Barta's bound for the XXZ model on a 13-site fragment of the face-centred cubic lattice

For 13 spins 1/2, H = Σ (−SᵢˣSⱼˣ − SᵢʸSⱼʸ + SᵢᶻSⱼᶻ) over 26 bonds: 1–3, 2–4, 3–5, 3–6, 3–8, 3–9, 3–11, 4–6, 4–7, 4–9, 4–10, 4–12, 5–8, 5–11, 6–9, 6–11, 6–12, 7–10, 7–12, 8–11, 9–11, 9–12, 9–13, 10–12, 11–13, 12–13. Bound the lowest energy E with total Sᶻ = 1/2, and the step from E to the lowest energy with Sᶻ = 3/2.

Bounds are rounded outwards (lower ones down, upper ones up) unless marked “about”. Errors and the step's range come from the printed bounds.

Every exchange element is −1/2, though the graph has odd loops, so E ≥ min Hψ/ψ for any ψ > 0 on the 1716 configurations with 6 spins down. If a counts antiparallel bonds, ψ = 1 has Hψ/ψ = 6.5 − a. As a is at most 18 and averages 26×2×6×7/(13×12) = 14, −11.5 ≤ E ≤ −7.500.

Take ψ = tᵃ with t = 1.2. Exchanging an antiparallel bond's spins adds −½t^(the change in a) to the diagonal energy. The worst configuration at each a:
a | configurations | down spins of the worst | Hψ/ψ
18 | 27 | {3…7,13} | −2.5 − ½(2 + 9t⁻¹ + 4t⁻² + 3t⁻³) ≥ −9.507
17 | 115 | {2,3,7,9,10,11} | −2 − ½(2t + 1 + 13t⁻¹ + t⁻²) ≥ −9.464
16 | 236 | {2,3,6,7,11,13} | −1.5 − ½(6t + 2 + 7t⁻¹ + t⁻²) ≥ −9.364
15 | 371 | {2,3,6,7,9,11} | −1 − ½(t³ + t² + 8t + 2 + 2t⁻¹ + t⁻³) ≥ −9.507
14 | 378 | {3,4,6,7,9,11} | −0.5 − ½(2t³ + t² + 8t + 2 + t⁻¹) ≥ −9.165
13 | 243 | {1,3,6,7,9,11} | −½(4t³ + 2t² + 4t + 1 + 2t⁻¹) ≥ −8.630
12 | 168 | {2,3,4,6,9,11} | 0.5 − ½(t⁵ + t⁴ + 3t³ + t² + 6t) ≥ −8.693
11 | 85 | {5,7,8,10,11,13} | 1 − ½(t⁵ + t⁴ + 5t³ + t² + 3t) ≥ −8.121
10 | 43 | {3,5,7,8,10,11} | 1.5 − ½(2t⁴ + 7t³ + t) ≥ −7.222
9 | 28 | {1,3,6,9,11,13} | 2 − ½(t⁶ + t⁵ + t⁴ + 6t³) ≥ −6.958
8 | 10 | {2,3,5,6,8,11} | 2.5 − ½(2t⁵ + 2t⁴ + 3t³ + t) ≥ −5.254
7 | 6 | {3,5,6,8,9,11} | 3 − ½(4t⁵ + 2t⁴ + t) ≥ −4.651
6 | 6 | {1,3,5,6,8,11} | 3.5 − ½(t⁶ + 3t⁵ + t⁴ + t) ≥ −3.363
So E ≥ −9.507. Raising t worsens the row a = 15, and lowering it a = 18. Numerically, those values of a hold 24% and 7.9% of the true state's weight.

For comparison, H is half the sum of the stars of 1, 3, 5 and 6 bonds around every site, with the minima −(1 + 2)/4, −(3 + 2)/4, −(5 + 2)/4 and −(6 + 2)/4, so E ≥ ½(−2×0.75 − 5×1.25 − 1.75 − 5×2) = −9.75.

The eigenvector certifies −8.52990 ≤ E ≤ −8.52989. Barta's and Rayleigh's bounds, each optimized, with parameters counted after symmetry and errors relative to that upper end:
  tᵃ (1 parameter): −9.507 (11%) and −8.377 (1.8%)
  a factor per bond and site (18 parameters): −8.938 (4.8%) and −8.494 (0.42%)
  + pairs at distance 2 (28 parameters, 0.1 s): −8.784 (3.0%) and −8.5224 (0.088%)
  + all pairs (31 parameters, 0.2 s): −8.741 (2.5%) and −8.5253 (0.054%)
Rayleigh's best t is about 1.288, and at its unrounded value Barta's bound is about −10.5.

With 5 spins down, such functions give [−8.408, −8.1923]. So by them alone the step lies between −8.408 + 8.5253 = 0.1173 and −8.1923 + 8.741 = 0.5487. That sector's eigenvector certifies [−8.19683, −8.19682], and the two eigenvectors narrow the difference to [0.33306, 0.33308].